How much charge puts ArH¹⁸⁺'s 3dδ level at −18?

An electron in ℝ³ has H = −½Δ − λ(18/r_A + 1/r_B) in atomic units, with A and B fixed 0.25 apart. 3dδ is the lowest level with axial angular momentum 2. We enclose the coupling λ at which its energy is −18.

Bounds are rounded outwards (lower ones down, upper ones up), and the denominator ⟨P·WP⟩ is rounded down. Gaps come from the printed bounds.

Put ξ = (r_A+r_B)/0.25, η = (r_B−r_A)/0.25 and ψ = (x+iy)²e^(−0.75ξ)P(ξ,η), with AB along z. Times 2r_Ar_B, the equation becomes LP = λWP, with W = 4.75ξ + 4.25η ≥ 0.5 and
LP = −(ξ²−1)(P_ξξ − 1.5P_ξ) − 6ξ(P_ξ − 0.75P) − (1−η²)(P_ηη − 0.5625P) + 6ηP_η.
L is symmetric for the weight [(ξ²−1)(1−η²)]²e^(−1.5ξ), under which ξ and η are independent, with ⟨ξ⟩ = 145/39, ⟨ξ²⟩ = 619/39, ⟨η²⟩ = 1/7, ⟨η⁴⟩ = 1/21, ⟨η⁶⟩ = 5/231, ⟨η⁸⟩ = 5/429 and ⟨η¹⁰⟩ = 1/143.

λ is the lowest eigenvalue of this problem, and Temple's bound needs a floor ρ under the second. The values of 1/λ are the eigenvalues of the attraction relative to −½Δ + 18. For one charge Z they are (1/6)Z times 1/3 (once), 1/4, 1/5, …, from hydrogen's levels at m = 2. By Weyl's inequality, the sum's second is at most A's second plus B's first. So 1/λ₂ ≤ (3)(1/4) + (1/6)(1/3), and ρ = 36/29 will do. Adding the two top ones already gives λ ≥ 18/19.

L acts as
L(1) = 0.5625 + 4.5ξ − 0.5625η²,
L(η) = 6.5625η + 4.5ξη − 0.5625η³,
L(η²) = −2 + 14.5625η² + 4.5ξη² − 0.5625η⁴,
L(η³) = −6η + 24.5625η³ + 4.5ξη³ − 0.5625η⁵,
so P = 33 + 22η + 8η² + 2η³ has LP = 2.5625 + 148.5ξ + 132.375η + 99ξη + 97.9375η² + 36ξη² + 36.75η³ + 9ξη³ − 4.5η⁴ − 1.125η⁵ and WP = 156.75ξ + 140.25η + 104.5ξη + 93.5η² + 38ξη² + 34η³ + 9.5ξη³ + 8.5η⁴.
Then ⟨P·LP⟩/⟨P·WP⟩ ≈ 21807.97/22897.01, the mean, is between 0.95243 and 0.95244, so λ ≤ 0.95244. The residual f = LP − 0.95WP is
2.5625 − 0.4125ξ − 0.8625η − 0.275ξη + 9.1125η² − 0.1ξη² + 4.45η³ − 0.025ξη³ − 12.575η⁴ − 1.125η⁵.
Averaged over η, f² is about 11.11 − 2.837ξ + 0.1939ξ², and its exact coefficients give ⟨f²⟩ ≤ 3.64. The variance is at most ⟨f²/W⟩/⟨P·WP⟩, and W ≥ 0.5 puts that under 3.64/(0.5×22897.01) ≤ 0.000318. Temple's bound, mean − variance/(ρ − mean), is λ ≥ 0.95243 − 0.000318/(36/29 − 0.95244) ≥ 0.9513.

Goerisch's device recovers what W ≥ 0.5 wastes: for any polynomial w, ⟨f²/W⟩ ≤ 2⟨fw⟩ − ⟨Ww²⟩ + ⟨(f−Ww)²⟩/0.5. From 7.28 at w = 0, the best w of degrees (0,1) in ξ and η gives 3.75 (λ ≥ 0.95186), (1,2) gives 1.39 (λ ≥ 0.95221), (1,4) gives 0.912 (λ ≥ 0.95229), (2,6) gives 0.473 (λ ≥ 0.95235) and (4,8) gives 0.319 (λ ≥ 0.95238).

At w = 0, dropping any term but the 33 from 33 + 22η + 8η² + 2η³ leaves only λ ≤ 0.975 without 22η, [0.835, 0.954] without 8η² and [0.9462, 0.9525] without 2η³.

Lehmann's method maximizes Temple's bound over all P of given degrees in ξ and η, still with ρ = 36/29. The small w has the same degrees as P, and the large w, which the gap refers to, one more in ξ and two more in η. Each row raises whichever degree turns out to help more.
degrees | λ ≥ (small w) | λ ≥ (large w) | λ ≤ | gap/λ | time
(0,0) | none | 0.901 | 0.975 | 7.8% | 1 ms
(0,1) | 0.8965 | 0.9484 | 0.9535 | 0.54% | 2 ms
(0,2) | 0.94956 | 0.95217 | 0.95246 | 0.030% | 3 ms
(0,3) | 0.951998 | 0.952344 | 0.952434 | 0.0094% | 4 ms
(1,3) | 0.952337 | 0.952402 | 0.952425 | 0.0024% | 10 ms
(2,3) | 0.9523885 | 0.9524165 | 0.9524241 | 0.00080% | 30 ms
(3,3) | 0.9524008 | 0.9524203 | 0.9524240 | 0.00039% | 50 ms
(3,4) | 0.9524186 | 0.9524219 | 0.9524238 | 0.00020% | 70 ms
(4,4) | 0.95242192 | 0.95242308 | 0.95242371 | 6.6×10⁻⁵% | 0.1 s

By scaling, charges 18 and 1 at the distance 0.25λ have the energy (−18)/λ². By the virial theorem, distance times energy falls as they part, so ArH¹⁸⁺ at 0.25 has 3dδ below (−18)/0.952424 ≤ −18.89.